Weighted clusters for the spin-1/2 Heisenberg model on a partly bond-decorated ruby lattice, J = (1, 1)

Spins 1/2 sit on the infinite ruby lattice with an extra site on each bond of one kind. Its 2D cell has twelve sites (A1 to A6, B1 to B6), and B2(1,0) is B2 shifted by (1,0) cells. Each cell's 18 bonds form two symmetry classes:
class 1, J₁ = 1: A1–A3, A1–A5, A2–A4, A2–A6, A3–A5, A4–A6 (original bonds, making triangles)
class 2, J₂ = 1: A1–B1, A1–B4, A2–B1, A2–B2, A3–B2(1,0), A3–B6, A4–B3, A4–B4(0,−1), A5–B3(1,0), A5–B5, A6–B5, A6–B6(0,−1) (making dodecagons)
H = Σ J Sᵢ·Sⱼ counts each bond once, with ħ = 1. Bound the ground-state energy per site, e.

Bounds are rounded outwards (lower ones down, upper ones up), and a tiny safety margin can shift even round values. Unless stated otherwise, gaps and percentages come from the printed numbers.

Let c₁, c₂ be the means of ⟨S·S⟩ over each class. Then e = 0.5 c₁ + c₂. Adding angular momenta shows c₁ + 2c₂ ≥ −5/4 on a three-arm star (A1, A3, B1, B4). Multiplying by 0.5 gives e ≥ −0.6250.

Any state bounds e from above. These repeat a unit along the given cell vectors, perhaps with commuting or disjoint gates on top, so that interval arithmetic can evaluate them on the infinite lattice.
optimized unit | repeated by | e ≤
24 unentangled spins | (1,0) (1,−2) | −0.2965
24 spins with 36 commuting gates exp(−iθSᶻSᶻ), one a bond, in local axes | (1,0) (1,−2) | −0.4486
one 16-site and one 8-site cluster | (1,0) (1,−2) | −0.4348
one 16-site and one 8-site cluster joined by one 4-site and four 3-site gates | (1,0) (1,−2) | −0.4750

For Anderson's cluster bound, spread one cell's total couplings, 6 for c₁ and 12 for c₂, over the matching terms in a cluster, to make an operator W. Averaged over its symmetry copies, ⟨W⟩ = 12e in the ground state, so e ≥ λ/12 for its lowest eigenvalue λ. The weights can be tuned, and other terms added with weights that cancel over equivalent places, since neither changes that average. These are six of 50 clusters tried with tuned weights, each the best trade-off of bound and simplicity in its size range, except III, picked as a weaker contrast:
I, A1 with its four neighbours: A1, A3, A5, B1, B4
II, a class-2 bond with its four neighbours and two further sites: A1, B1, A5, A3, B4, A2, B5, B2
III, a class-1 triangle with its six neighbours: A1, A3, A5, B1, B4, B5, B6, B2(1,0), B3(1,0)
IV, a class-2 bond with its four neighbours and five further sites: A1, B1, A5, A3, B4, A2, B5, A6, A4, B2, A4(0,1)
V, B1 with its two neighbours and nine further sites: B1, A1, A2, A5, A6, B5, A3, A4, B2, B4, A3(−1,0), A4(0,1)
VI, a hexagon with its six neighbours and four further sites: A1, A5, B5, A6, A2, B1, A3, A4, B2, B4, B3(1,0), B6(0,−1), A3(−1,0), A3(0,−1), A4(1,0), A4(0,1)

The table has certified lower bounds on e, with the number of free weights in brackets. The gap is from a row's best bound to the best trial state's energy, relative to that energy's magnitude, 0.4750.
cluster | sites | bonds by class | equal weights | tuned weights | added pair terms | added four-site terms | gap | seconds
I | 5 | 3+2 | −0.6251 | −0.5526 (1) | none free | none free | 16% | <0.1
II | 8 | 3+5 | −0.5933 | −0.5350 (6) | −0.5269 (14) | −0.5240 (46) | 10% | 0.2
III | 9 | 3+6 | −0.5431 | none free | none free | none free | 14% | <0.1
IV | 11 | 6+7 | −0.5778 | −0.5231 (11) | −0.5156 (35) | not run | 8.5% | 0.9
V | 12 | 6+8 | −0.5795 | −0.5206 (5) | −0.5129 (15) | not run | 8.0% | 0.6
VI | 16 | 6+12 | −0.5699 | −0.5136 (3) | −0.5088 (9) | not run | 7.1% | 20
On VI, tuned weights close 59% of the gap from −0.5699 and added pair terms 5.1%. The 8 sites of II beat the 9 of III by 0.0191.

Number the sites of VI from 1 to 16. Each row's terms share its weight evenly.
for | terms | equal weight | mean in a ground state of that W | tuned weight
c₁ | 1–2, 4–5 | 2 | 0.067 | 2.9
c₁ | 1–7, 2–7, 4–8, 5–8 | 4 | −0.367 | 3.1
c₂ | 1–6, 2–3, 3–4, 5–6 | 4 | −0.441 | 6.7
c₂ | 1–10, 2–11, 4–12, 5–9 | 4 | −0.269 | 4.5
c₂ | 9–13, 10–16, 11–15, 12–14 | 4 | −0.666 | 0.8
Equal weights let c₂ be −0.666 on 9–13 but −0.269 on the equivalent 1–10. Tuning gives these two terms the weights 0.20 and 1.1, and both means become −0.433 in a mixture of the tuned W's lowest states. For total Sᶻ = 0, 1, 2, 3, 4, W's lowest levels are −6.1623, −6.1315, −6.0743, −5.9550, −5.7399, and no other sector goes below the least of them. With these rounded weights, interval Cholesky factorization proves W ≥ −6.1624, so e ≥ −0.5136.

That optimum still tells apart operators that the lattice makes equivalent. Added terms equalize the sets (a), (b) and (c) in turn, each the best of up to four tried, using three of the six further free weights.
set | added terms | mean just before its turn | weight
(a) | S·S on 1–4, 2–5 | −0.075 | 0.34
(a) | S·S on 7–15, 7–16, 8–13, 8–14 | −0.302 | −0.34
(b) | S·S on 1–9, 2–12, 4–11, 5–10 | −0.181 | 0.53
(b) | S·S on 3–14, 3–15, 6–13, 6–16 | −0.207 | −0.53
(c) | S·S on 1–8, 2–8, 4–7, 5–7 | −0.075 | 0.18
(c) | S·S on 1–15, 2–16, 4–13, 5–14 | −0.094 | −0.18
The five earlier weights are now 2.58, 3.42, 5.68, 5.03, 1.29. With this rounding, W ≥ −6.1142, so e ≥ −0.5096, a gain of 0.004. With unrounded weights, the three steps bring 82%, 15% and 3% of the gain. The table's −0.5088 comes from a separate certificate, with all nine free weights tuned to seven decimals.

The best lower bound is the table's entry for VI with added pair terms, whose certificate isn't printed. So −0.5088 ≤ e ≤ −0.4750, which is 0.1785 to 0.2123 below the unentangled state's −0.2965. Diagonalizing 12 sites with periods (1,0) (0,1) gives an uncertified −0.4705, which the upper bound rules out for the infinite lattice.
uncertified mean | optimum of cluster VI | best trial state | difference × coefficient in e
c₁ | −0.1590 | −0.1459 | 0.0066
c₂ | −0.4292 | −0.4022 | 0.0270
The last column adds up to 0.0336, which differs from cluster VI's gap of 0.0338 owing to rounding.

Retuning cluster V, without added terms, at other values of J₂ gives these bounds, beside its uncertified means:
J₂ | e ≥ | c₁ | c₂
0.25 | −0.2086 | −0.23 | −0.37
0.5 | −0.3074 | −0.20 | −0.41
0.75 | −0.4125 | −0.18 | −0.43
1.25 | −0.6304 | −0.16 | −0.44
1.5 | −0.7413 | −0.15 | −0.45
2 | −0.9651 | −0.13 | −0.45
Used as a trial state at another J₂, the original ground state has energy e + (c₂)(J₂ − 1), which can't be below that row's bound. Since e ≤ −0.4750, J₂ = 2 gives c₂ ≥ (−0.9651 + 0.4750)/1 ≥ −0.491 and J₂ = 0.25 gives c₂ ≤ (−0.2086 + 0.4750)/(−0.75) ≤ −0.355.